Raising a lower bound a few operators at a time: one S–O σ bond and two lone pairs of dimethyl sulfone

Dimethyl sulfone (C₂H₆O₂S, SMILES CS(C)(=O)=O, with its heavy atoms numbered from the left). Bond lengths in Å: S–O4 1.44. We keep 6 electrons in 4 delocalized RHF/6-31G* orbitals, named by their main parts, and freeze the other 44. Filled in the mean field: 1 = σ(S–O4), 2 = p(O4) + p(O5), 3 = p(O4) − p(O5). Empty: 4 = σ*(S–O4).

Let a_p and b_p remove an up and a down electron from orbital p, and E_pq = a_p†a_q + b_p†b_q. Then H = Σ h_pq E_pq + ½ Σ (pq|rs) (E_pq E_rs − δ_qr E_ps) is defined by these rounded integrals, with h_pq = h_qp and (pq|rs) = (qp|rs) = (rs|pq). Any others are set to zero. That can drop small repulsion integrals, apart from their mean field, which we add to h. With that and the rounding, this H is only a model of the active space. Energies are in millihartree.
h11 = −3746, h22 = −2506, h33 = −2524, h44 = −2217, h14 = 285, h23 = −330
(11|11) = 848, (11|22) = 449, (11|33) = 455, (11|44) = 621, (22|22) = 442, (22|33) = 455, (22|44) = 413, (33|33) = 472, (33|44) = 418, (44|44) = 532
(12|12) = 35, (13|13) = 35, (14|14) = 135, (23|23) = 230, (24|24) = 15, (34|34) = 15
(11|14) = −104, (11|23) = 182, (22|14) = −45, (33|14) = −55, (44|14) = −60, (44|23) = 92
(12|13) = 34, (12|24) = −8, (12|34) = −11, (13|24) = −10, (13|34) = −12, (14|23) = −84, (24|34) = 11

E₀ is the lowest energy of this finite-basis H for 6 electrons with total spin 0. ⟨H⟩ is linear in the moments γ_pq = ⟨E_pq⟩ and Γ(pq|rs) = ⟨E_pq E_rs⟩ − δ_qr γ_ps, the spin-free one- and two-electron reduced density matrices (RDMs). As H is real, we can take the state to be real, with γ_pq = γ_qp and Γ(pq|rs) = Γ(rs|pq) = Γ(qp|sr). Minimizing ⟨H⟩ over all values of the moments that meet a chosen set of necessary conditions is a semidefinite program, and gives a lower bound (the variational 2-RDM method, or bootstrap).

Our operators are the excitations E_pq, the triplet excitations M_pq = √6 b_p†a_q, the singlet pairs S_pq = b_q a_p + b_p a_q, the triplet pairs T_pq = √6 a_q a_p, the hole pairs S† and T†, and c_p = √2 a_p and c†. The square roots only clear fractions. Averaging a state over all directions of its spin leaves γ and Γ unchanged, so we always do so, for trial states too. Then γ and Γ determine the averages of our operators' products. Normal ordering gives
⟨E_pq†E_rs⟩ = δ_pr γ_qs + Γ(qp|rs)
⟨M_pq†M_rs⟩ = 3δ_pr γ_qs − Γ(qp|rs) − 2Γ(qs|rp)
⟨S_pq†S_rs⟩ = Γ(pr|qs) + Γ(ps|qr)
⟨T_pq†T_rs⟩ = Γ(pr|qs) − Γ(ps|qr)
For holes, add 2δ_pq w_rs + 2δ_rs w_pq − δ_ps w_rq − δ_rq w_ps to each Γ(pq|rs), where w = δ − γ.

The N-representability conditions that we impose are:
- Sum rules, two for the number of electrons and one for the total spin: R = Σ γ_pp − 6, R_pq = Σ_r Γ(pq|rr) − 5γ_pq and V_pq = Σ_r Γ(pr|rq) + γ_pq are zero.
- Box bounds: 0 ≤ γ_pp ≤ 2, 0 ≤ Γ(pp|qq) ≤ 4, and any other γ is within ±1 and Γ within ±2.
- ⟨A†A⟩ ≥ 0 for each single operator A above.
- The square O†O has ⟨O†O⟩ ≥ 0 for every real combination O of the operators in a chosen basis, so that their moment matrix ⟨A†B⟩ is positive semidefinite. It has a block for each type of operator, and the constant 1 counts as type E. Complete blocks give the P (S, T), Q (S†, T†) and G (E, M) conditions. With only two holes, Q alone would already be exact.

This H is small enough to diagonalize, so we do that first. To make a trial state, we take the main kets of the exact lowest state, and optimize and round their amplitudes. This trial state, which we don't normalize, gives an upper bound. In its kets, pq creates the singlet pair a_p†b_q† + a_q†b_p†, and pp creates a_p†b_p†.
ψ = 500|11 22 33⟩ − 26|22 33 44⟩ − 5|11 22 44⟩ − 5|11 33 44⟩ + 4|11 23 44⟩
Its energy is U ≈ −10961.569, and its correlation energy, counted from its first ket, is 7.6. The orbitals hold 1.99, 2.00, 2.00 and 0.01 electrons. By the gap we mean U minus the lower bound, and by a gain or loss a rise or fall of the lower bound. We also solve with complete blocks beforehand, and use that bound and E₀ to judge our progress and decide when to stop.

We start with an empty basis. The bound is then −14521.

At each step we look for single operators or small groups that would rule out the current minimizer, and shortlist them, mainly by cheap estimates that use ψ. We try each candidate by solving again, and keep the one that raises the bound most per operator. Those that we show or work through are picked afterwards: the winner, and a sample that favours large gains and violations. Choices are made before rounding, and ties or very near ties are broken arbitrarily. Gains, losses and computed bounds follow from the rounded gaps, so a very small gain or loss shows as zero. Moments, matrix entries, weights and other diagnostics are each rounded from unrounded values, so they can disagree in the last digits, or show as zero when small. Numbers are computed in floating point unless they are called proved. Proved bounds are rounded outwards, and the windows between them come from the printed numbers, as do percentages. By the minimizer we mean the optimal moments, taken near their analytic centre if they aren't unique.

The dual solution is a certificate: it writes ⟨H⟩ as the bound plus nonnegative terms, such as weighted squares. A term's slack is its value in ψ, so the slacks add up to the gap and show where the bound, or ψ, falls short. In a tight certificate, an operator's square can therefore have a large weight only if the operator nearly annihilates ψ. A certificate's split into squares isn't unique, so squares that we quote in different places can come from different splits.

Step 1. The gap is 3559. We try 22 candidates, and show 14.
Terms with most slack, taking at most one from each block: 240(2 + Γ(11|23)) has 480; 230(2 + Γ(23|23)) has 460; 168(2 − Γ(14|23)) has 336.
(a) The minimizer has Γ(23|23) = −2 (0.00 in ψ; coefficient 230 in ⟨H⟩, counting every term with this moment), Γ(14|23) = 2 (0.00 in ψ; coefficient −168 in ⟨H⟩), Γ(14|32) = 2 (0.00 in ψ; coefficient −168 in ⟨H⟩), γ22 = 2, γ33 = 2, γ44 = 0, Γ(14|41) = 0 and Γ(23|32) = −2. For O = E14 − E23 − E32,
⟨O†O⟩ = [γ44 + Γ(14|41)] + [γ33 + Γ(23|32)] + [γ22 + Γ(23|32)] − 2Γ(14|32) − 2Γ(14|23) + 2Γ(23|23) = 0.00 + 0.00 + 0.00 − 4.00 − 4.00 − 4.00 = −12.00, against less than 0.1 in ψ.
Adding E14, E23 and E32 would constrain Γ(23|23), Γ(14|23) and Γ(14|32), whose box-bound terms have slack 460 + 336 + 336 = 1132. They gain 1132.
(b) The minimizer has Γ(12|31) = −2 (0.00 in ψ; coefficient 68 in ⟨H⟩), Γ(11|23) = −2 (0.00 in ψ; coefficient 364 in ⟨H⟩), Γ(11|22) = 4, Γ(11|33) = 4, Γ(12|21) = −2 and Γ(13|31) = −2. For O = S12 + S13,
⟨O†O⟩ = [Γ(11|22) + Γ(12|21)] + [Γ(11|33) + Γ(13|31)] + 2[Γ(11|23) + Γ(12|31)] = 2.00 + 2.00 − 8.00 = −4.00, against 4.0 in ψ.
Adding S12 and S13 would constrain Γ(11|23) and Γ(12|31), whose box-bound terms have slack 480 + 219 = 699. They gain 356.
(c) The minimizer has γ11 = 2. For O = M21 − M31,
⟨O†O⟩ = [3γ11 − 2Γ(11|22) − Γ(12|21)] + [3γ11 − 2Γ(11|33) − Γ(13|31)] + 2[2Γ(11|23) + Γ(12|31)] = 0.00 + 0.00 − 12.00 = −12.00, against less than 0.1 in ψ.
Adding M21 and M31 would constrain Γ(11|23) and Γ(12|31), whose box-bound terms have slack 480 + 219 = 699. They gain 762.
Gains from other candidates: E14, E23 and E41 → 911; E23 and E32 → 460; M11 and M14 → 205; M12 and M13 → 712; M12, M21 and M24 → 124; M14, M23 and M44 → 501; M14, M32 and M44 → 495; M21 and M34 → 256; M23 and M32 → 460; S12† and S13† → 610; S22† and S33† → 460.
We keep M21 and M31. The operator M21 − M31 puts an electron into the combination of orbitals φ2 − φ3 (where φ_p is orbital p), which already holds 2.00 electrons. So its square averages to only 0.000048 in ψ, against 0.0010 for M21 alone. The new certificate has M21 in the square of M21 − 0.91 M31, with weight 70, and its cross terms with M21 supply 254 of the coefficient 364 of Γ(11|23) in ⟨H⟩.

Step 2. The gap is 2797. We try 22 candidates, and show 10.
(a) The minimizer has Γ(23|23) = −2 (0.00 in ψ; coefficient 230 in ⟨H⟩), γ22 = 2, γ33 = 2 and Γ(23|32) = −2. For O = E23 + E32,
⟨O†O⟩ = [γ33 + Γ(23|32)] + [γ22 + Γ(23|32)] + 2Γ(23|23) = 0.00 + 0.00 − 4.00 = −4.00, against less than 0.01 in ψ.
Adding E23 and E32 would constrain Γ(23|23), whose box-bound term has slack 460. They gain 460.
(b) The minimizer has Γ(12|13) = −2 (0.00 in ψ; coefficient 68 in ⟨H⟩), γ11 = 2, Γ(11|22) = 4, Γ(11|33) = 4, Γ(12|21) = −2 and Γ(13|31) = −2. For O = M13 − M21,
⟨O†O⟩ = [3γ33 − 2Γ(11|33) − Γ(13|31)] + [3γ11 − 2Γ(11|22) − Γ(12|21)] + 6Γ(12|13) = 0.00 + 0.00 − 12.00 = −12.00, against less than 0.1 in ψ.
Adding M13 would constrain Γ(12|13) and Γ(13|13), whose box-bound terms have slack 136 + 70 = 206. It gains 206.
(c) The minimizer has Γ(14|23) = 2 (0.00 in ψ; coefficient −168 in ⟨H⟩), Γ(14|32) = 2 (0.00 in ψ; coefficient −168 in ⟨H⟩), γ44 = 0 and Γ(14|41) = 0. For O = E14 − E23 − E32,
⟨O†O⟩ = [γ44 + Γ(14|41)] + [γ33 + Γ(23|32)] + [γ22 + Γ(23|32)] − 2Γ(14|32) − 2Γ(14|23) + 2Γ(23|23) = 0.00 + 0.00 + 0.00 − 4.00 − 4.00 − 4.00 = −12.00, against less than 0.1 in ψ.
Adding E14, E23 and E32 would constrain Γ(23|23), Γ(14|23) and Γ(14|32), whose box-bound terms have slack 460 + 336 + 336 = 1132. They gain 1132.
Gains from other candidates: E14 and E23 → 336; E14, E23 and E41 → 908; M12 → 206; M12 and M42 → 356; M34 → 259; S24 and S34 → 325; S22† and S33† → 460.
We keep E14, E23 and E32. Since E14 puts an electron into the nearly full σ(S–O4), it nearly annihilates ψ, and its square averages to only 0.0054 there. The new certificate has E14 in the square of E14 − 0.71 E23 − 0.71 E32, with weight 118, and its cross terms with E14 supply all of the coefficient −168 of Γ(14|32) in ⟨H⟩.

Step 3. The gap is 1665. We try 22 candidates, and show 8.
Slack in each block or other part of the certificate, leaving out any that rounds to zero: box bounds 1659, single operators 5, E 1.
Terms with most slack: 132(2 + Γ(24|43)) has 264; 135(2 + Γ(14|14)) has 256; 75(2 − Γ(11|14)) has 150.
(a) The minimizer has Γ(11|14) = 2 (0.00 in ψ; coefficient −208 in ⟨H⟩) and Γ(12|13) = −2 (0.00 in ψ; coefficient 68 in ⟨H⟩). For A = S11†, B = S14† and C = S23†,
⟨A†A⟩ = 4 − 4γ11 + 2Γ(11|11) = 0
⟨A†B⟩ = −2γ14 + 2Γ(11|14) = 5.60, ⟨B†B⟩ = 2 − γ11 − γ44 + Γ(11|44) + Γ(14|41) = 0
⟨A†C⟩ = 2Γ(12|13) = −4, ⟨B†C⟩ = Γ(12|43) + Γ(13|42) = 4, ⟨C†C⟩ = 2 − γ22 − γ33 + Γ(22|33) + Γ(23|32) = 0
So O = A − B + 0.9C has ⟨O†O⟩ = −26, against less than 0.1 in ψ.
Adding S11†, S14† and S23† would constrain Γ(11|14), Γ(12|13), Γ(12|43) and Γ(13|42), whose box-bound terms have slack 150 + 136 + 44 + 40 = 370. They gain 421.
(b) The minimizer has Γ(12|12) = −2 (0.00 in ψ; coefficient 35 in ⟨H⟩), γ11 = 2, γ22 = 2, Γ(11|22) = 4 and Γ(12|21) = −2. For O = M12 − M21,
⟨O†O⟩ = [3γ22 − 2Γ(11|22) − Γ(12|21)] + [3γ11 − 2Γ(11|22) − Γ(12|21)] + 6Γ(12|12) = 0.00 + 0.00 − 12.00 = −12.00, against less than 0.1 in ψ.
Adding M12 would constrain Γ(12|13) and Γ(12|12), whose box-bound terms have slack 136 + 70 = 206. It gains 206.
(c) The minimizer has Γ(14|14) = −2 (−0.10 in ψ; coefficient 135 in ⟨H⟩), γ44 = 0 and Γ(14|41) = 0. For O = E14 + 0.6 E41,
⟨O†O⟩ = [γ44 + Γ(14|41)] + 0.36[γ11 + Γ(14|41)] + 1.2Γ(14|14) = 0.00 + 0.72 − 2.40 = −1.68, against 0.60 in ψ.
Adding E41 would constrain Γ(14|14), whose box-bound term has slack 256. It gains 256.
Gains from other candidates: E22 → 152; M13 → 206; M42 → 96; M43 → 106; S24† and S34† → 428.
We keep E41, which moves an electron from σ(S–O4) to σ*(S–O4). To see why E14 and E41 go together, note that E14|22 33 44⟩ = E41|11 22 33⟩. These kets have amplitudes −26 and 500 in ψ, so they cancel in E14 + 0.052 E41. Its square averages to 0 in ψ, against 0.0054 for E14 alone. The new certificate has E41 in the square of E14 − 0.11 E23 − 0.11 E32 + 0.1 E41, with weight 665, and its cross terms with E41 supply all of the coefficient 135 of Γ(14|14) in ⟨H⟩.

Step 4. The gap is 1409. We try 22 candidates, and show 11.
(a) The minimizer has Γ(24|43) = −2 (0.00 in ψ; coefficient 22 in ⟨H⟩) and Γ(23|44) = −2 (0.00 in ψ; coefficient 184 in ⟨H⟩). For A = S24† and B = S34†,
⟨A†A⟩ = 2 − γ22 − γ44 + Γ(22|44) + Γ(24|42) = 0
⟨A†B⟩ = −γ23 + Γ(23|44) + Γ(24|43) = −4.5, ⟨B†B⟩ = 2 − γ33 − γ44 + Γ(33|44) + Γ(34|43) = 0
So O = A + B has ⟨O†O⟩ = −9.0, against 0 in ψ.
Adding S24† and S34† would constrain Γ(24|43) and Γ(23|44), whose box-bound terms have slack 264 + 148 = 412. They gain 428.
(b) The minimizer has Γ(14|44) = −2 (0.00 in ψ; coefficient −120 in ⟨H⟩), γ11 = 1.99, γ14 = −0.80, γ44 = 0.01, Γ(14|14) = −0.20, Γ(14|41) = 0.01 and Γ(44|44) = 0. For O = E44 + 0.7 E14 + 0.6 E41,
⟨O†O⟩ = [γ44 + Γ(44|44)] + 0.49[γ44 + Γ(14|41)] + 0.36[γ11 + Γ(14|41)] + 1.4Γ(14|44) + 1.2[γ14 + Γ(14|44)] + 0.84Γ(14|14) = 0.01 + 0.01 + 0.72 − 2.80 − 3.36 − 0.17 = −5.59, against 0.65 in ψ.
Adding E44 would constrain Γ(23|44) and Γ(14|44), whose box-bound terms have slack 148 + 26 = 174. It gains 197.
(c) The minimizer has Γ(14|22) = −2 (0.00 in ψ; coefficient −90 in ⟨H⟩) and Γ(22|23) = 1.75 (0.00 in ψ; coefficient 0 in ⟨H⟩). For A = E23, B = E14 and C = E22,
⟨A†A⟩ = γ33 + Γ(23|32) = 0
⟨A†B⟩ = Γ(14|32) = 0, ⟨B†B⟩ = γ44 + Γ(14|41) = 0.02
⟨A†C⟩ = γ23 + Γ(22|23) = 2.25, ⟨B†C⟩ = Γ(14|22) = −2, ⟨C†C⟩ = γ22 + Γ(22|22) = 4
So O = A − 0.9B − 0.7C has ⟨O†O⟩ = −3.7, against 2.0 in ψ.
Adding E22 would constrain Γ(14|22), whose box-bound term has slack 54. It gains 153.
Gains from other candidates: E24 and E34 → 264; M12 → 206; M12, M34 and M42 → 481; M12 and M42 → 350; M13 → 206; M24 → 62; M42 → 96; S24 and S34 → 324.
We keep S24† and S34†. Since S24† puts an electron into the nearly full p(O4) + p(O5), it nearly annihilates ψ, and its square averages to about 0 there. The new certificate has S24† in the square of S24† + 0.87 S34†, with weight 62, and its cross terms with S24† supply 109 of the coefficient 184 of Γ(23|44) in ⟨H⟩.

In tables, O combines the new operators, and perhaps some already in the basis, so that its square has a negative average at the minimizer.

Step 5. The gap is 981. We try 22 candidates, and show 9.
Slack by part: box bounds 974, single operators 3, E 4.
Terms with most slack: 75(2 − Γ(11|14)) has 150; 68(2 + Γ(12|13)) has 136; 35(2 + Γ(12|12)) has 70.
The off-diagonal moments that lower the minimizer's energy most, relative to ψ, are γ23 = 1 (0.00 in ψ; coefficient −660 in ⟨H⟩), γ14 = −0.80 (0.00 in ψ; coefficient 570 in ⟨H⟩) and Γ(11|14) = 2 (0.00 in ψ; coefficient −208 in ⟨H⟩).
add | O | ⟨O†O⟩ | in ψ | gain
E11 | E14 − 0.4 E11 + 0.4 E41 | −0.79 | 0.88 | 117
M13 | M13 − M21 | −12 | <0.1 | 206
M12 | M12 − M21 | −12 | <0.1 | 206
M12, M24, M42 | M12 + M24 − 0.7 M42 | −25 | 2.9 | 441
M12, M42 | M12 − M21 − 0.7 M42 | −25 | 3.0 | 350
M43 | M21 + 0.6 M43 | −5.1 | 2.2 | 105
S11, S14, S23 | S14 − 0.8 S23 − 0.7 S11 | −13 | 3.2 | 269
S11†, S14†, S23† | S11† − S14† + 0.9 S23† | −26 | <0.1 | 421
S12† | S12† + S24† | −4.8 | 0 | 59
We keep M13, which moves an electron from p(O4) − p(O5) to σ(S–O4) and flips its spin.

Step 6. The gap is 775. We try 22 candidates, and show 13.
(a) The minimizer has Γ(12|12) = −2 (0.00 in ψ; coefficient 35 in ⟨H⟩) and Γ(12|42) = 2 (0.00 in ψ; coefficient −16 in ⟨H⟩). For A = M12, B = M21 and C = M42,
⟨A†A⟩ = 3γ22 − 2Γ(11|22) − Γ(12|21) = 0.03
⟨A†B⟩ = −3Γ(12|12) = 6, ⟨B†B⟩ = 3γ11 − 2Γ(11|22) − Γ(12|21) = 0.00
⟨A†C⟩ = −Γ(12|24) − 2Γ(14|22) = 5.20, ⟨B†C⟩ = −3Γ(12|42) = −6, ⟨C†C⟩ = 3γ22 − 2Γ(22|44) − Γ(24|42) = 5.97
So O = A − B − 0.7C has ⟨O†O⟩ = −25, against 3.0 in ψ.
Adding M12 and M42 would constrain γ23, Γ(12|12), Γ(14|22), Γ(12|43) and 4 more, whose box-bound terms have slack 71 + 70 + 54 + 44 + 127 = 366. They gain 316, and separately they gain 140 and 124.
(b) The minimizer has Γ(14|44) = −2 (0.00 in ψ; coefficient −120 in ⟨H⟩), γ11 = 1.99, γ14 = −0.80, γ44 = 0.01, Γ(14|14) = −0.20, Γ(14|41) = 0.01 and Γ(44|44) = 0. For O = E44 + 0.7 E14 + 0.6 E41,
⟨O†O⟩ = [γ44 + Γ(44|44)] + 0.49[γ44 + Γ(14|41)] + 0.36[γ11 + Γ(14|41)] + 1.4Γ(14|44) + 1.2[γ14 + Γ(14|44)] + 0.84Γ(14|14) = 0.01 + 0.01 + 0.72 − 2.80 − 3.36 − 0.17 = −5.59, against 0.65 in ψ.
Adding E44 would constrain Γ(14|44), whose box-bound term has slack 26. It gains 89.
(c) The minimizer has Γ(12|12) = −2 (0.00 in ψ; coefficient 35 in ⟨H⟩), γ22 = 2.00, Γ(11|22) = 3.98 and Γ(12|21) = −1.99. For O = M12 − M21,
⟨O†O⟩ = [3γ22 − 2Γ(11|22) − Γ(12|21)] + [3γ11 − 2Γ(11|22) − Γ(12|21)] + 6Γ(12|12) = 0.03 + 0.00 − 12.00 = −11.97, against less than 0.1 in ψ.
Adding M12 would constrain γ23, Γ(12|12) and Γ(12|31), whose box-bound terms have slack 71 + 70 + 15 = 156. It gains 140.
Gains from other candidates: E11 → 117; E33 → 45; M24 → 128; M24, M34 and M43 → 417; M42 → 124; M43 → 111; S11, S14 and S22 → 178; S11† and S14† → 205; S12† → 59; S13† → 50.
We keep M12 and M42.

Step 7. The gap is 459. We try 22 candidates, and show 9.
(a) The minimizer has Γ(13|43) = 2 (0.00 in ψ; coefficient −24 in ⟨H⟩), γ33 = 2.00, γ44 = 0.02, Γ(11|33) = 3.96, Γ(13|31) = −1.98, Γ(33|44) = 0.04 and Γ(34|43) = −0.02. For O = M13 + M34,
⟨O†O⟩ = [3γ33 − 2Γ(11|33) − Γ(13|31)] + [3γ44 − 2Γ(33|44) − Γ(34|43)] − 6Γ(13|43) = 0.06 + 0.00 − 12.00 = −11.94, against less than 0.1 in ψ.
Adding M34 would constrain Γ(13|43), Γ(12|34), Γ(24|34), Γ(13|42) and Γ(14|33), whose box-bound terms have slack 48 + 44 + 44 + 18 + 18 = 172. It gains 178.
(b) The minimizer has Γ(11|14) = 2 (0.00 in ψ; coefficient −208 in ⟨H⟩), Γ(11|11) = 1.96, Γ(11|44) = 0.02 and Γ(14|41) = 0.02. For O = S14 − 0.6 S11,
⟨O†O⟩ = [Γ(11|44) + Γ(14|41)] + 0.72Γ(11|11) − 2.4Γ(11|14) = 0.04 + 1.41 − 4.80 = −3.35, against 1.4 in ψ.
Adding S11 and S14 would constrain Γ(11|14), whose box-bound term has slack 130. They gain 117.
Gains from other candidates: E44 → 74; M11 and M14 → 183; M11, M14 and M44 → 193; M43 → 126; S11† and S14† → 183; S13† → 66; S14† and S33† → 48.
We keep M34, which moves an electron from σ*(S–O4) to p(O4) − p(O5) and flips its spin. The new certificate has M34 in the square of M34 + 0.06 M21 + 0.024 M13 + …, with weight 169, and its cross terms with M34 supply all of the coefficient −24 of Γ(13|43) in ⟨H⟩.

Step 8. The gap is 280.5. We try 22 candidates, and show 10.
Slack by part: box bounds 255, single operators 2, E 9, M 15.
(a) The minimizer has Γ(24|24) = −2 (−0.02 in ψ; coefficient 15 in ⟨H⟩). For A = M24 and B = M42,
⟨A†A⟩ = 3γ44 − 2Γ(22|44) − Γ(24|42) = 0
⟨A†B⟩ = −3Γ(24|24) = 6, ⟨B†B⟩ = 3γ22 − 2Γ(22|44) − Γ(24|42) = 5.93
So O = A − 0.6B has ⟨O†O⟩ = −5.1, against 2.1 in ψ.
Adding M24 would constrain Γ(24|24) and Γ(12|24), whose box-bound terms have slack 30 + 4 = 34. It gains 61.7.
(b) The minimizer has Γ(14|44) = −2 (0.00 in ψ; coefficient −120 in ⟨H⟩), γ44 = 0.02, Γ(14|41) = 0.02 and Γ(44|44) = 0.00. For O = E14 + E44,
⟨O†O⟩ = [γ44 + Γ(14|41)] + [γ44 + Γ(44|44)] + 2Γ(14|44) = 0.04 + 0.02 − 4.00 = −3.94, against 0.02 in ψ.
Adding E44 would constrain Γ(14|44), whose box-bound term has slack 72. It gains 124.4.
Gains from other candidates: E22 → 5.2; M11, M14 and M44 → 180.1; M14 and M44 → 79.1; M43 → 33.2; S11 and S14 → 91.9; S14 and S44 → 78.9; S11† and S14† → 173.7; S12† → 13.1.
We keep E44, which counts the electrons in σ*(S–O4). The new certificate has E44 in the square of E44 + 0.43 E14 − 0.22 E41 + …, with weight 206.

Step 9. The gap is 156.1. We try 22 candidates, and show 10.
Terms with most slack: the square of E44 − 0.89 E14 − 0.54 E41 + 0.21 E23 + … with weight 103 has 51; the square of M12 − 0.59 M13 − 0.31 M42 − 0.23 M31 + … with weight 55 has 32; 15(2 + Γ(24|24)) has 30.
(a) The minimizer has Γ(24|24) = −2 (−0.02 in ψ; coefficient 15 in ⟨H⟩), Γ(22|22) = 1.95 and Γ(44|44) = 0.07. For O = S44 + 0.6 S22,
⟨O†O⟩ = 2Γ(44|44) + 0.72Γ(22|22) + 2.4Γ(24|24) = 0.14 + 1.40 − 4.80 = −3.26, against 1.4 in ψ.
Adding S22 and S44 would constrain Γ(24|24), whose box-bound term has slack 30. They gain 24.3.
(b) The minimizer has γ22 = 1.97, γ44 = 0.13, Γ(22|44) = 0.20 and Γ(24|42) = −0.10. For O = M24 − 0.6 M42,
⟨O†O⟩ = [3γ44 − 2Γ(22|44) − Γ(24|42)] + 0.36[3γ22 − 2Γ(22|44) − Γ(24|42)] + 3.6Γ(24|24) = 0.09 + 2.02 − 7.20 = −5.09, against 2.1 in ψ.
Adding M24 would constrain Γ(24|24), whose box-bound term has slack 30. It gains 114.4.
(c) The minimizer has Γ(34|34) = −2 (−0.02 in ψ; coefficient 15 in ⟨H⟩), γ33 = 1.96, Γ(23|23) = −0.06 and Γ(33|33) = 1.93. For O = S22† + S33† + S44†,
⟨O†O⟩ = [4 − 4γ22 + 2Γ(22|22)] + [4 − 4γ33 + 2Γ(33|33)] + [4 − 4γ44 + 2Γ(44|44)] + 4Γ(23|23) + 4Γ(24|24) + 4Γ(34|34) = 0.02 + 0.02 + 3.62 − 0.24 − 8.00 − 8.00 = −12.58, against 3.8 in ψ.
Adding S22†, S33† and S44† would constrain Γ(24|24) and Γ(34|34), whose box-bound terms have slack 30 + 30 = 60. They gain 58.9, though none of them helps alone.
Gains from other candidates: E11 → 63.1; M11 and M14 → 70.4; M43 → 65.1; S11 and S14 → 56.0; S12† → 39.4; S22† and S44† → 26.6; S33† and S44† → 25.8.
We keep M24, which moves an electron from σ*(S–O4) to p(O4) + p(O5) and flips its spin.

Step 10. The gap is 41.7. We try 22 candidates, and show 6.
Slack by part: box bounds 33.7, single operators 3.1, E 3.9, M 1.0.
Terms with most slack: 15(2 + Γ(34|34)) has 30.
add | O | ⟨O†O⟩ | in ψ | gain
E13, E34, E43 | E13 + E34 + E43 | −6.0 | 2.0 | 32.2
M43 | M34 − 0.6 M43 | −5.1 | 2.1 | 29.9
S33, S44 | S44 + 0.6 S33 | −3.4 | 1.4 | 28.6
S13† | S13† + S34† | −1.9 | 0 | 3.7
S33†, S44† | S33† + 0.6 S44† | −3.4 | 1.4 | 28.9
T12†, T24† | T12† − T24† | −5.6 | 0 | 3.7
We keep M43, which moves an electron from p(O4) − p(O5) to σ*(S–O4) and flips its spin. The new certificate has M43 in the square of M34 + 0.72 M24 + 0.28 M21 − 0.03 M43 + …, with weight 73, and its cross terms with M43 supply all of the coefficient 15 of Γ(34|34) in ⟨H⟩.

Step 11. The gap is 11.75. We try 22 candidates, and show 9.
Terms with most slack: 2.0(2 + Γ(13|34)) has 4.0; the square of E14 − 0.16 E32 − 0.16 E23 + 0.11 E41 + … with weight 623 has 3.8; the square of S11† with weight 195 has 2.1.
(a) The minimizer has Γ(14|33) = 1.21 (0.00 in ψ; coefficient −110 in ⟨H⟩), γ33 = 2.00, γ44 = 0.01, Γ(14|41) = 0.01 and Γ(33|33) = 2.00. For O = E14 − 0.3 E33,
⟨O†O⟩ = [γ44 + Γ(14|41)] + 0.09[γ33 + Γ(33|33)] − 0.6Γ(14|33) = 0.02 + 0.36 − 0.73 = −0.35, against 0.37 in ψ.
Adding E33 gains 4.45.
(b) The minimizer has Γ(13|34) = −2 (0.00 in ψ; coefficient −24 in ⟨H⟩) and Γ(14|33) = 1.21 (0.00 in ψ; coefficient −110 in ⟨H⟩). For A = T13† and B = T34†,
⟨A†A⟩ = 6 − 3γ11 − 3γ33 + Γ(11|33) − Γ(13|31) = 0
⟨A†B⟩ = 3γ14 + Γ(13|34) − Γ(14|33) = −2.79, ⟨B†B⟩ = 6 − 3γ33 − 3γ44 + Γ(33|44) − Γ(34|43) = 0
So O = A + B has ⟨O†O⟩ = −5.6, against 0 in ψ.
Adding T13† and T34† gains 3.71.
(c) The minimizer has Γ(12|24) = 1.72 (0.00 in ψ; coefficient −16 in ⟨H⟩). For A = M14 and B = M22,
⟨A†A⟩ = 3γ44 − 2Γ(11|44) − Γ(14|41) = 0
⟨A†B⟩ = −2Γ(12|24) − Γ(14|22) = −2.79, ⟨B†B⟩ = 3γ22 − 3Γ(22|22) = 0.00
So O = A + B has ⟨O†O⟩ = −5.6, against 0.02 in ψ.
Adding M14 and M22 gains 3.71, though neither helps alone.
Gains from other candidates: M14, M22 and M41 → 10.82; M14 and M33 → 3.71; S12 and S24 → 3.55; S13 and S34 → 2.44; S13† → 3.71; T12† and T24† → 3.71.
We keep E33, which counts the electrons in p(O4) − p(O5). The new certificate has E33 in the square of E14 + 0.1 E41 + 0.09 E44 − 0.003 E33 + …, with weight 622.

If a square averages to −v at the minimizer, forcing it up to zero should raise the bound by about kv²/2, where k is its stiffness. A new operator often gains more than that, since it allows other squares too. One extra solve gives the stiffness of every square: 1/k = gᵀ(∇²Φ)⁻¹g, where g is the gradient of that average with respect to the independent moments, and Φ = −μ Σ log det is the interior-point solver's barrier, summed over the blocks and scalar inequalities, at the central path's point with μ = gap/200. These estimates can be a poor guide, so we leave them out at steps where box bounds account for much of the gap, and out of a step's table, or its set of worked examples, if that has an estimate far above the gap.

Step 12. The gap is 7.30. We try 22 candidates, and show 7.
Slack by part: single operators 3.1, E 3.7, M 0.5.
Terms with most slack: the square of E14 + 0.1 E41 − 0.07 E32 − 0.07 E23 + … with weight 649 has 3.5; the square of S11† with weight 194 has 2.1.
add | lowest eigenvector of the enlarged matrix | eigenvalue −v | eigenvector's square in ψ | k | kv²/2 | gain
1 | 0.7 E14 − 0.3 E33 + 0.08 E41 + 0.6 + … | −0.032 | 0.0040 | 83 | 0.04 | 0.01
E22 | 0.7 E14 + 0.5 E22 − 0.5 E33 + 0.1 E41 + … | −0.10 | 0.009 | 7.8 | 0.04 | 0.01
M14, M22, M41 | 0.8 M14 + 0.6 M22 − 0.06 M41 | −0.21 | 0.002 | 2.7 | 0.06 | 6.57
M14, M41 | M14 − 0.1 M41 | −0.063 | 0.015 | 1800 | 3.6 | 6.30
S11, S44 | S44 + 0.1 S11 | −0.037 | 0.012 | 2700 | 1.8 | 2.15
T12†, T13† | 0.7 T12† − 0.7 T13† | −0.013 | 0 | 1200 | 0.10 | 0.05
T12†, T24† | 0.7 T12† − 0.7 T24† | −0.19 | 0 | 2.2 | 0.04 | 0.01
We keep M14 and M41. Note that M14|22 33 44⟩ = −M41|11 22 33⟩. These kets have amplitudes −26 and 500 in ψ, so they cancel in M14 − 0.052 M41. Its square averages to 0 in ψ, against 0.016 for M14 alone. The new certificate has M41 in the square of M14 − 0.05 M41, with weight 187, and its cross terms with M41 supply 61 of the coefficient 135 of Γ(14|14) in ⟨H⟩.

Step 13. The gap is 1.000. We try 22 candidates, and show 9.
Terms with most slack: the square of M24 + M34 − 0.92 M21 − 0.81 M31 + … with weight 10 has 0.43; the square of E14 + 0.9 E23 + 0.89 E32 + 0.39 E44 + … with weight 95 has 0.27.
(a) The minimizer has Γ(12|24) = 0.47 (0.00 in ψ; coefficient −16 in ⟨H⟩). For A = S12† and B = S24†,
⟨A†A⟩ = 2 − γ11 − γ22 + Γ(11|22) + Γ(12|21) = 0
⟨A†B⟩ = −γ14 + Γ(12|24) + Γ(14|22) = 0.19, ⟨B†B⟩ = 2 − γ22 − γ44 + Γ(22|44) + Γ(24|42) = 0
So O = A − B has ⟨O†O⟩ = −0.38, against 0 in ψ.
Adding S12† would give the enlarged matrix the lowest eigenvalue −0.19, whose eigenvector's square has stiffness 21, which suggests a gain of 0.38. It gains 0.273.
(b) The minimizer has Γ(14|22) = −0.37 (0.00 in ψ; coefficient −90 in ⟨H⟩), γ22 = 2.00, γ33 = 2.00, γ44 = 0.01, Γ(14|33) = 0.01, Γ(14|41) = 0.00, Γ(22|22) = 2.00, Γ(22|33) = 4.00 and Γ(33|33) = 2.00. For O = E14 + 0.7 E22 − 0.7 E33,
⟨O†O⟩ = [γ44 + Γ(14|41)] + 0.49[γ22 + Γ(22|22)] + 0.49[γ33 + Γ(33|33)] + 1.4Γ(14|22) − 1.4Γ(14|33) − 0.98Γ(22|33) = 0.01 + 1.96 + 1.96 − 0.52 − 0.01 − 3.92 = −0.52, against 0.006 in ψ.
Adding E22 would give eigenvalue −0.30 and stiffness 7.4, so we expect 0.33. It gains 0.276.
Gains from other candidates: the constant → 0.274; E11 → 0.273; E31 and E34 → 0.269; M11 → 0.275; M22 → 0.270; M33 → 0.270; T12† and T24† → 0.271.
We keep E22, which counts the electrons in p(O4) + p(O5). Note that E22|11 22 33⟩ = E33|11 22 33⟩. So this ket of ψ is annihilated by E22 − E33. Its square averages to 0.001 in ψ, against 4.0 for E22 alone. The new certificate has E22 in the square of E33 − E22 + 0.77 E23 − 0.69 E14 + …, with weight 0.76.

Step 14. The gap is 0.724. We try 22 candidates, and show 6.
Terms with most slack: the square of M21 + 0.86 M31 − 0.63 M24 − 0.55 M34 + … with weight 12 has 0.28; the square of E23 + 0.99 E32 + 0.5 E14 + 0.38 E44 + … with weight 97 has 0.21.
add | eigenvector | −v | in ψ | k | kv²/2 | gain
E21, E31 | 0.7 E21 + 0.7 E31 | −0.012 | 0.0006 | 1300 | 0.094 | 0.047
M11, M23 | 0.7 M11 − 0.7 M23 + 0.1 M14 + … | −0.021 | 0.0003 | 540 | 0.12 | 0.119
S11†, S22†, S44† | 0.7 S22† + 0.7 S11† + 0.06 S44† | −0.011 | 0.0007 | 5300 | 0.32 | 0.351
S11†, S33†, S44† | 0.7 S33† + 0.7 S11† + 0.06 S44† | −0.011 | 0.0007 | 5600 | 0.34 | 0.355
T12†, T13† | 0.7 T12† − 0.7 T13† | −0.013 | 0 | 1600 | 0.14 | 0.063
T24†, T34† | 0.7 T24† + 0.7 T34† | −0.013 | 0 | 1600 | 0.14 | 0.063
We keep S11†, S33† and S44†. Note that S11†|22 33 44⟩ = S44†|11 22 33⟩. These kets have amplitudes −26 and 500 in ψ, so they cancel in S11† + 0.052 S44†. Its square averages to 0 in ψ, against 0.011 for S11† alone. The new certificate has S44† in the square of S11† + 0.12 S33† + 0.06 S44†, with weight 288, and its cross terms with S44† supply 64 of the coefficient 135 of Γ(14|14) in ⟨H⟩.

Step 15. The gap is 0.369. We try 22 candidates.
Slack by part: E 0.249, M 0.115, S† 0.005.
Terms with most slack: the square of E32 + 0.73 E23 + 0.3 E14 + 0.29 E44 + … with weight 138 has 0.19; the square of M21 − 0.98 M31 − 0.64 M24 − 0.53 M34 + … with weight 55 has 0.08.
As a check, we then solve for each operator not yet in block E, with these gains: the constant → 0.057; E11 → 0.057; E12 → 0.000; E13 → 0.000; E21 → 0.000; E24 → 0.000; E31 → 0.000; E34 → 0.000; E42 → 0.000; E43 → 0.000.
And for each not yet in block M: M11 → 0.068; M22 → 0.001; M23 → 0.001; M32 → 0.003; M33 → 0.000; M44 → 0.069.
And for each not yet in block S†: S12† → 0.003; S13† → 0.004; S14† → 0.072; S22† → 0.108; S23† → 0.128.
The best of these is also the best of our candidates. We keep S23†, which puts a singlet pair into p(O4) + p(O5) and p(O4) − p(O5). The operator S23† − S33† puts an electron into the combination of orbitals φ2 − φ3, which already holds 2.00 electrons. So its square averages to only 0.000016 in ψ, against 0.00026 for S23† alone. The new certificate has S23† in the square of S23† − 0.83 S33† + 0.49 S11† + 0.024 S44†, with weight 41, and its cross terms with S23† supply 3.9 of the coefficient 22 of Γ(24|34) in ⟨H⟩.

With 23 operators added, the bound is −10961.810 and the gap is 0.241. We stop here, because little is left to gain in this way.

To judge what completing one block would gain, we can add up kv²/2 over the negative eigenvectors that it would have at the last minimizer:
block | lowest eigenvalue | Σ kv²/2 | gain
E | −0.0010 | 0.080 | 0.132
M | −0.0050 | 0.063 | 0.189
S | −0.0012 | 0.023 | 0.025
S† | −0.0035 | 0.074 | 0.234
T | 0.0036 | 0 | 0.000
T† | −0.0013 | 0.012 | 0.027
Completing every block, which gives all of P, Q and G, would leave a gap of 0.007. Adding the T1 and T2 conditions as well, ⟨O†O + OO†⟩ ≥ 0 for every cubic O, would leave 0.007.

To see which of the first 14 choices still matter, we take each out of the final basis in turn:
operators | gain when added | loss if removed now
M21, M31 | 762 | 180.6
E14, E23, E32 | 1132 | 751
E41 | 256 | 1.109
S24†, S34† | 428 | 0.374
M13 | 206 | 1.472
M12, M42 | 316 | 132.2
M34 | 178 | 23.64
E44 | 124.4 | 176.0
M24 | 114.4 | 61.6
M43 | 29.9 | 0.313
E33 | 4.45 | 1.074
M14, M41 | 6.30 | 0.000
E22 | 0.276 | 0.387
S11†, S33†, S44† | 0.355 | 0.483

Every eigenstate is also stationary, with ⟨[H, E_pq]⟩ = 0, which is linear in the same moments.
This is what the most violated of these conditions would have gained at step 7, where the gap was 459 and our choice gained 178:
condition | value at the minimizer | gain
⟨[H, E14]⟩ = 0 | 673 | 22
⟨[H, E23]⟩ = 0 | 153 | 0
Imposing them for all p and q gains 22 at that step, 0.001 with the final basis, and 0.000 with complete blocks.

A cheaper search takes the candidate with the highest score per operator at each step, without trying the others. Let −v be the lowest eigenvalue that the candidate's block would have at the minimizer, and s the average in ψ of that eigenvector's square. To offset the factors √6, we divide the violations in blocks M, T and T† by 3 before comparing them. From the same start, each score picks up to 13 operators, and stops sooner if it finds no candidate that fits. These are its picks, and the gap after each:
By the violation v: S11†, S14†, S22† and S33† → 2674; S23† → 1634; S44† → 1268; S12†, S13† and S34† → 972; S24† → 884; E24, E31 and E34 → 296.2.
By the relative violation v/(v + s): S12† and S13† → 2949; S24† → 2842; S34† → 2400; T12† and T24† → 2378; T13† → 2086; T34† → 1790; E21 and E31 → 1444; E12 → 1238; E24 → 1206; E13 → 1096.
By their product v²/(v + s): S11†, S14†, S22† and S33† → 2674; S23† → 1634; S44† → 1268; S12†, S13† and S34† → 972; S24† → 884; E24, E31 and E34 → 296.2.
The search above left 156.1 after 13 operators.

For a proof in whole numbers, we take the conditions that we chose, and leave out operators or split blocks wherever that loses little. We then search for whole numbers near their sum-of-squares certificate for 1000⟨H⟩, by lattice reduction and simulated annealing, having found nothing good enough for 100⟨H⟩ or 400⟨H⟩. Each Gram matrix Z below is given by its lower triangle. It is positive semidefinite, since in Gaussian elimination every pivot is positive, and so Σ Z_AB ⟨A†B⟩ ≥ 0.

E14: 657815
E32: −60858 117138
E23: −58746 115000 113042
E44: 41775 15558 15372 6046
E22: 554 −17021 −16729 −2911 2626
E33: −1342 17047 16753 2853 −2619 2613
E41: 35062 −3254 −3142 2225 31 −73 1869
Pivots: 657815, 111508, 139, 7.5, 28, 0.03, 0.15

M24: 155894
M31: 10085 109672
M34: 37142 −12719 59116
M21: −16746 −62816 11062 37745
M13: 4000 16306 3886 −8807 3027
M12: 2546 10933 3013 −5833 2066 1430
M42: −2500 0 −1037 121 −85 −59 44
M43: −1989 114 −1168 −13 −86 −62 38 35
Pivots: 155894, 109020, 48169, 116, 8.0, 6.0, 0.01, 0.03

S11†: 292920
S23†: 20189 41407
S33†: 33209 −33775 37244
S44†: 16219 961 1998 899
Pivots: 292920, 40016, 977, 0.01

S24†: 212553
S34†: 74930 93846
Pivots: 212553, 67431

Single squares, with |O|² = O†O: 415519|S13†|² + 272493|S12†|² + 91417|T24†|² + 348253|T14†|²
Sum rules: −821201 R + 50438 R11 − 158390 R14 + 204419 R22 + 121000 R23 + 214441 R33 + 222309 R44 − 212278 V11 − 49610 V14 + 13955 V22 − 53500 V23 − 55542 V33 + 35847 V44
Subtract the averages of all these from 1000⟨H⟩. For example, these coefficients of 1000⟨H⟩ split as follows:
γ23: −660000 = 636 (E) + 12624 (M) − 14760 (S†) − 658500 (sum rules)
Γ(11|23): 364000 = 243000 (M) + 121000 (sum rules)
Γ(12|21): 35000 = −39175 (M) + 272493 (single squares) − 198323 (sum rules) + 5 (remainder)
Γ(13|31): 35000 = −112699 (M) + 415519 (single squares) − 267820 (sum rules)
Γ(14|14): 135000 = 70124 (E) + 64876 (S†)
Γ(23|32): 230000 = 230180 (E) + 41407 (S†) − 41587 (sum rules)
Γ(24|24): 15000 = 15000 (M)
Γ(24|34): 22000 = 18156 (M) + 3844 (S†)
Γ(34|34): 15000 = 7008 (M) + 7992 (S†)
The remainder is −10961114 − 141γ22 − 145γ33 + 13γ44 + 2Γ(12|12) + 5Γ(12|21) + 2Γ(12|42) − 29Γ(22|33), which by the box bounds is at least −10961820.
So E₀ ≥ −10961820/1000. The computed bound was −10961.810, so this shorter proof gives up 0.010.

With the trial state, we have proved −10961.820 ≤ E₀ ≤ −10961.568, a window of 0.252, or 3.3% of ψ's correlation energy. Our earlier diagonalization gave E₀ ≈ −10961.576, so the lower bound is off by 0.244 and the upper by 0.008.